Weighted Anderson clusters for a spin-½ Heisenberg strip with four sites, one square and one pendant spin per cell

Each cell n ∈ ℤ has spins aₙ, bₙ, cₙ and dₙ of length ½ (ħ = 1), and

H = Σₙ [aₙ·bₙ + aₙ·aₙ₊₁ + bₙ·cₙ + bₙ·bₙ₊₁ + cₙ·dₙ].

Bound the ground-state energy per cell, e, by sharing each coupling among its copies in a finite cluster, equally and then optimally.

Gaps and percentage ranges come from the printed, rounded bounds, and the ranges are rounded outwards (lower ends down, upper ends up).

If the translates of K add up to H, then e is at least K's lowest level. All bounds are verified and rounded outwards. On the consecutive sites a₁, b₁, c₁, d₁, a₂, b₂ (written a₁…b₂), equal shares give

K = (1/2) (a₁·b₁ + a₂·b₂) + a₁·a₂ + b₁·c₁ + b₁·b₂ + c₁·d₁.

The sectors of K begin at −(4 + √35)/4 ≈ −2.47902 for total spin 0 (5 multiplets), −1.833 for 1 (9), −0.661 for 2 (5) and 1.25 for 3 (1). So e ≥ −2.480.

On b₁…b₃, equal shares give

K = (1/2) (a₂·b₂ + a₃·b₃ + b₁·c₁ + b₂·c₂ + b₁·b₂ + b₂·b₃ + c₁·d₁ + c₂·d₂) + a₂·a₃.

The sectors of K begin at −2.285 for total spin ½ (42 multiplets), −1.902 for 3/2 (48), −1.204 for 5/2 (27), −0.221 for 7/2 (8) and 1.25 for 9/2 (1). So e ≥ −2.285.

The lowest multiplet has ⟨a₂·b₂⟩ = −0.285 and ⟨a₃·b₃⟩ = −0.325; ⟨b₁·c₁⟩ = −0.41 and ⟨b₂·c₂⟩ = −0.21; ⟨b₁·b₂⟩ = −0.31 and ⟨b₂·b₃⟩ = −0.50; ⟨c₁·d₁⟩ = −0.56 and ⟨c₂·d₂⟩ = −0.70. To first order, moving part of a positive coupling to a copy with a higher mean raises the level, though the joint optimum need not follow this for every copy. Optimizing and rounding gives

K = 0.75 a₂·b₂ + 0.25 a₃·b₃ + a₂·a₃ + 0.35 b₁·c₁ + 0.65 b₂·c₂ + 0.55 b₁·b₂ + 0.45 b₂·b₃ + 0.45 c₁·d₁ + 0.55 c₂·d₂.

The sectors of K begin at −2.259 for total spin ½, −1.893 for 3/2, −1.303 for 5/2, −0.422 for 7/2 and 1.25 for 9/2. So e ≥ −2.259.

Matrix-product states of bond dimension χ give e ≤ −1.744 (χ = 2), −1.872 (χ = 4), −1.996 (χ = 8), −2.003 (χ = 16) and −2.005 (χ = 32 to 48). For 12 of the 27 clusters tried, picked by their results, the table has the lower bound with equal shares, that level's total spin, and the bound with optimized shares. A gap is the distance to −2.005 as a fraction of |e| ≈ 2.005.

cluster | spins | states | equal shares | total spin | gap | optimized | gap | time
a₁…b₂ | 6 | 64 | −2.480 | 0 | 24% | −2.475 | 23% | 0.02 s
a₁…c₂ | 7 | 128 | −2.452 | ½ | 22% | −2.440 | 22% | 0.02 s
a₁…d₂ | 8 | 256 | −2.440 | 0 | 22% | −2.440 | 22% | 0.01 s
a₁…a₃ | 9 | 512 | −2.221 | ½ | 11% | −2.215 | 10% | 0.04 s
a₁…b₃ | 10 | 1024 | −2.193 | 0 | 9.4% | −2.112 | 5.3% | 0.1 s
b₁…c₃ | 10 | 1024 | −2.358 | 0 | 18% | −2.258 | 13% | 0.1 s
c₁…d₃ | 10 | 1024 | −2.452 | 0 | 22% | −2.440 | 22% | 0.1 s
d₁…a₄ | 10 | 1024 | −2.221 | degenerate | 11% | −2.215 | 10% | 0.09 s
a₁…c₃ | 11 | 2048 | −2.195 | ½ | 9.5% | −2.107 | 5.1% | 0.3 s
b₁…a₄ | 12 | 4096 | −2.099 | 1 | 4.7% | −2.085 | 4.0% | 0.3 s
a₁…a₄ | 13 | 8192 | −2.111 | ½ | 5.3% | −2.072 | 3.3% | 0.5 s
a₁…b₄ | 14 | 16384 | −2.140 | 0 | 6.7% | −2.063 | 2.9% | 2 s

So −2.063 ≤ e ≤ −2.005. The lower bound comes from the row a₁…b₄, whose shares are listed below. The cluster c₁…d₃, which cuts a₁·a₂, b₁·c₁, b₁·b₂ on the left and a₃·a₄, b₃·b₄ on the right, leaves an optimized gap of 0.435, which is 4.1 times the 0.107 of a₁…b₃, which cuts a₀·a₁, b₀·b₁ on the left and a₃·a₄, b₃·c₃, b₃·b₄ on the right.

On a₁…b₄, the rounded shares below, listed from left to right, prove e ≥ −2.063. At the optimum, some state of the lowest level gives all copies of a term one mean. The means are uncertified.

term | copies' means at equal shares | new shares | common mean at the optimum | trial state
aₙ·bₙ | −0.41, −0.33, −0.33, −0.45 | 0.07, 0.56, 0.42, −0.05 | −0.375 | −0.423
aₙ·aₙ₊₁ | −0.50, −0.31, −0.50 | 0.31, 0.5, 0.19 | −0.408 | −0.353
bₙ·cₙ | −0.26, −0.23, −0.22 | 0.12, 0.49, 0.39 | −0.231 | −0.218
bₙ·bₙ₊₁ | −0.44, −0.29, −0.47 | 0.32, 0.51, 0.17 | −0.367 | −0.320
cₙ·dₙ | −0.68, −0.69, −0.69 | 0.14, 0.45, 0.41 | −0.681 | −0.692

The classical energy is −1.25, so fluctuations deepen it by 60.4 to 65.1%. Linear spin-wave theory gives −1.8669, above [−2.063, −2.005].

With coupling J on cₙ·dₙ, the cluster b₁…b₃ has these rounded best shares. The upper bounds use χ ≤ 16.

J | equal-share bound | shares of aₙ·bₙ | bₙ·cₙ | bₙ·bₙ₊₁ | cₙ·dₙ | e ≥ | e ≤
0.25 | −1.896 | 0.7, 0.3 | 0.2, 0.8 | 0.6, 0.4 | 0.1, 0.15 | −1.823 | −1.538
0.5 | −2.003 | 0.7, 0.3 | 0.3, 0.7 | 0.6, 0.4 | 0.2, 0.3 | −1.950 | −1.670
1.5 | −2.617 | 0.7, 0.3 | 0.35, 0.65 | 0.55, 0.45 | 0.7, 0.8 | −2.602 | −2.357
2 | −2.969 | 0.7, 0.3 | 0.4, 0.6 | 0.55, 0.45 | 0.9, 1.1 | −2.958 | −2.718